Anticommutation bounds for Ising bonds with mixed axes on a centred wheel with 6 spokes

With Pauli matrices X, Y, Z on 7 sites, H is the sum of
−2XᵢXⱼ on i–j = 1–7, 2–7, 3–7, 4–7, 5–7, 6–7
−3ZᵢZⱼ on i–j = 1–2, 1–6, 2–3, 3–4, 4–5, 5–6
Bound its lowest eigenvalue E₀.

Bounds, including those on the stars' eigenvalues, are rounded outwards (lower ones down, upper ones up). Percentages come from the printed bounds.

The 12 terms alone give E₀ ≥ −6×2 − 6×3 = −30. If strings P anticommute in pairs, (Σ cP)² = Σ c². Split H into such groups, and add up their minima:
  −2X₁X₇ − 3Z₁Z₂ ≥ −√13
  −2X₂X₇ − 3Z₂Z₃ ≥ −√13
  −2X₃X₇ − 3Z₃Z₄ ≥ −√13
  −2X₄X₇ − 3Z₄Z₅ ≥ −√13
  −2X₅X₇ − 3Z₅Z₆ ≥ −√13
  −2X₆X₇ − 3Z₁Z₆ ≥ −√13
So E₀ ≥ −6×√13 ≥ −21.634.

Or split H into stars, each with half of each of one site's bonds. Their lowest eigenvalues are at least −3.163 for {1…6} and −6 for {7}, so E₀ ≥ −24.978.

From above, take a stabilizer state with Z₁Z₂ = Z₁Z₆ = Z₂Z₃ = Z₃Z₄ = Z₄Z₅ = +1. Then Z₅Z₆ = Z₁Z₂·Z₁Z₆·Z₂Z₃·Z₃Z₄·Z₄Z₅ = +1. The other 6 terms average 0, as each anticommutes with one of these (X₁X₇ with Z₁Z₂, X₂X₇ with Z₁Z₂, X₃X₇ with Z₂Z₃, X₄X₇ with Z₃Z₄, X₅X₇ with Z₄Z₅, X₆X₇ with Z₁Z₆). So E₀ ≤ −6×3 = −18.

Diagonalization certifies −20.11390 ≤ E₀ ≤ −20.11389. Relative to that upper bound, the groups are 7.6% off, the stars 24% and the stabilizer state 11%. A moment bound minimizes ⟨H⟩ requiring only ⟨O†O⟩ ≥ 0, for O in the span of 1 and:
  the 21 single Paulis (10 moments after symmetry): no gain over −30
  the 12 terms, knowing only which anticommute (Lovász): E₀ ≥ −21.634, 7.6% off
  the terms, with their true products (10 moments): E₀ ≥ −21.634, 7.6% off
  + all strings on a site or bond (49 moments): E₀ ≥ −20.239, 0.62% off
  + products of touching terms (58 moments): E₀ ≥ −20.1181, 0.021% off
  + products of any two terms (70 moments, 0.1 s): E₀ ≥ −20.11390, <0.001% off

Uncertified means of each type of term:
term | Lovász | last relaxation | a ground state
XX | 0.555 | 0.378 | 0.378
ZZ | 0.832 | 0.865 | 0.865